Diffusion coefficient of an exclusion process with neighbour-dependent hopping

Each site of an infinite chain is empty (0) or holds a particle (1). Strings of adjacent sites change at these rates:
0100 ⇌ 0010: 2 both ways
0101 ⇌ 0011: 1 both ways
1100 ⇌ 1010: 4 both ways
1101 ⇌ 1011: 1 both ways
In equilibrium the sites are independent, and 0, 1 have probabilities 1/4, 3/4. Particles are conserved, so there is no gap: if nothing else is conserved, hydrodynamics predicts that a wave of small wave number k relaxes at the rate Dk². Bound the Green–Kubo coefficient D.

Bounds are rounded outwards (lower ones down, upper ones up). Percentages come from the printed bounds, and the one after “at least” is rounded down.

The density is 3/4, and the particle number's variance per site is χ = 3/16. By the Varadhan–Spohn formula, Dχ is the infimum of ΣPc(d + δG)². The sum is over the forward moves, of probability P, rate c and particle displacement d, and δG is the change in any weighted count G of local patterns. G = 0 gives Dχ ≤ (3/256)(2) + (9/256) + (9/256)(4) + (27/256) = 39/128, so D ≤ 13/8.

Upper bounds. Let N count a pattern, with * for any site. Scaling one count optimally removes b²/A, where b = ΣPc·d·δG and A = ΣPc·δG². For G = N(11), the flux Pc splits by (d, δG) as (1, −1): 9/64, (1, 0): 33/256, (1, 1): 9/256. The best distinct gains from a pattern of up to 4 sites that contains no 0, alone or less its mirror image:
G | b | A | D ≤
N(11) | −27/256 | 45/256 | 1.288
N(1*1) | 27/256 | 297/1024 | 1.421
N(111) | −81/1024 | 351/2048 | 1.431
N(11*1) | 27/2048 | 189/2048 | 1.615
N(1111) | −243/4096 | 0.1508 | 1.501
N(1*11) − N(11*1) | −27/1024 | 0.1335 | 1.598

Lower bounds. Take other reversible rates a, of either sign, on the same moves, such that forward minus backward rates in a window equal h(window less its last site) − h(window less its first). Then ΣPa·δG = 0 for every G, and Cauchy–Schwarz gives Dχ ≥ (ΣPad)²/Σ(Pa²/c).
With each rule padded to 4 sites, take a = 4 for 0100→0010, 3 for 0101→0011, 3 for 1100→1010, 2 for 1101→1011. Then h = 4[*1*] − [*11] + [1*1] − [11*], where brackets test a pattern. So Dχ ≥ (15/32)²/(933/1024), and D ≥ 400/311.

Optimizing over all patterns, or all such rates, within a window:
sites | independent choices of a | D ≥ | D ≤ | seconds
2 | – | – | 1.28750 | <0.01
3 | – | – | 1.28750 | <0.01
4 | 2 | 1.28671 | 1.28717 | <0.01
5 | – | – | 1.28716 | 0.01
6 | 4 | 1.28695 | 1.28715 | 0.05
7 | – | – | 1.28715 | 0.3
8 | 10 | 1.28712 | 1.28714 | 0.6
10 | 32 | 1.28713 | – | 1

So 1.28713 ≤ D ≤ 1.28714, a width of under 0.001% of the upper bound. The uncorrelated estimate G = 0 is too high by at least 26%. With the same rates at other densities (a on 8 sites, G on 7):
density | bound from G = 0 | D ≥ | D ≤
1/4 | 2.125 | 1.787 | 1.788
1/2 | 2.000 | 1.549 | 1.550
9/10 | 1.280 | 1.117 | 1.118
27/28 | 1.105 | 1.042 | 1.043